A nuclear rotor with two frozen quasiparticles at spin 9: bounds from sums of squares

A rigid core with rotational constants a_k = 4, 4, 1 carries a fixed angular momentum j = (11/2, 0, 11/2). Its energy is Σ a_k (S_k − j_k)², less the constant 151.25. On the 19 states of S = 9, with [S_x, S_y] = iS_z,
H = 4 S_x² + 4 S_y² + S_z² − 44 S_x − 11 S_z.
Bound the lowest eigenvalue E.

Bounds are rounded outwards (lower ones down, upper ones up). Gaps and percentages come from the printed numbers, unless stated otherwise.

A coherent state along the unit vector n has ⟨S_x²⟩ = 76.5 n_x² + 4.5, so ⟨H⟩ = 306 n_x² + 306 n_y² + 76.5 n_z² − 396 n_x − 99 n_z + 40.5. At n = (0.67, 0, √0.5511), E ≤ −118.791. At the unrounded minimum the curvatures of ⟨H⟩/S are 42.99 and 65.80, so harmonic fluctuations would lower its −118.7918 by (√65.80 − √42.99)²/4, to −119.3963 (uncertified). With m the projection on the unrounded best n, the states m = 8 and 7 lie 54.4 and 107 above m = 9, and |⟨9|H|7⟩| ≈ 8.30. Mixing m ≥ 7 gives E ≤ −119.4407, m ≥ 5 gives E ≤ −119.4798 and m ≥ 1 gives E ≤ −119.4836.

Berezin–Lieb. H is an integral over coherent-state projectors, which resolve the identity, of a function found by S_x → 10 n_x and S_x² → 10·10.5 n_x² − 5. So E is at least that function's minimum on the sphere. The function is 420 n_x² + 420 n_y² + 105 n_z² − 440 n_x − 110 n_z − 45. Adding −37.8 (n² − 1) and completing squares, E ≥ −45 + 37.8 − 220²/382.2 − 55²/67.2 ≥ −178.851.

Real squares. Adding −0.26 times the Casimir S_x² + S_y² + S_z² = 90 gives H − 23.4 = 3.74 S_x² + 3.74 S_y² + 0.74 S_z² − 44 S_x − 11 S_z. Completing each square, E ≥ 23.4 − 22²/3.74 − 5.5²/0.74 ≥ −146.891. Equality would need the sharp values S_x ≈ 5.88, S_y = 0 and S_z ≈ 7.43, against ΔS_x ΔS_y ≥ |⟨S_z⟩|/2 ≈ 3.715.

Complex squares are positive too, and bring in the commutators:
A = 3.579 S_x + 3.357 iS_y − 21.7505, A†A = 12.809241 S_x² + 11.269449 S_y² − 155.690079 S_x − 12.014703 S_z + 473.08425025,
B = 0.579 S_z − 0.499 iS_y − 3.8215, B†B = 0.249001 S_y² + 0.335241 S_z² − 0.288921 S_x − 4.425297 S_z + 14.60386225.
With −0.421 times the Casimir,
H − 37.89 = 3.579 S_x² + 3.579 S_y² + 0.579 S_z² − 44 S_x − 11 S_z = A†A/3.579 + B†B/0.579 + r S_y² − 21.7505²/3.579 − 3.8215²/0.579,
where r = 3.579 − 3.357²/3.579 − 0.499²/0.579 ≈ 0.00018 > 0. So E ≥ 37.89 − 21.7505²/3.579 − 3.8215²/0.579 ≥ −119.516.

Diagonalization gives E ≤ −119.483640, which is about 0.692 below the best coherent state's −118.7918. Gaps are shares of that 0.692. The ground state's unrounded moments give ⟨A†A/3.579⟩ ≈ 0.0073, ⟨B†B/0.579⟩ ≈ 0.024 and ⟨r S_y²⟩ ≈ 0.00063. The harmonic estimate is too high by 13%. The best sums of squares of polynomials of degree d in the spin give these bounds, beside the (uncertified) moments of their dual solutions. Each row has its own certificate, which isn't printed, so d = 1 can beat the rounded squares above.
d | operators | E ≥ | gap | ⟨S_x²⟩ | ⟨S_y²⟩ | ⟨S_z²⟩ | ⟨S_x⟩ | ⟨S_z⟩ | time
1 | 4 | −119.515112 | 4.5% | 40.07 | 3.53 | 46.41 | 6.08 | 6.62 | 20 ms
2 | 9 | −119.483660 | 0.0029% | 39.99 | 3.57 | 46.45 | 6.08 | 6.62 | 60 ms
exact | – | −119.483641 | – | 39.99 | 3.57 | 46.45 | 6.08 | 6.62 | –

For other spins, with the linear terms multiplied by S/9, the energy, that scale and each method's gap are below. The row S = 9 uses the figures above, and the others unrounded ones.
S | E ≤ | scale | Berezin–Lieb | real squares | d = 1 | d = 2
2 | −1.137 | 0.296 | 5164% | 1889% | 210% | ≤0.01%
9/2 | −22.703 | 0.436 | 7112% | 3066% | 11% | 0.026%
9 | −119.483 | 0.692 | 8579% | 3961% | 4.5% | 0.0029%
18 | −536.555 | 1.23 | 9401% | 4494% | 2.2% | ≤0.01%
36 | −2264.604 | 2.33 | 9827% | 4781% | 1.1% | ≤0.01%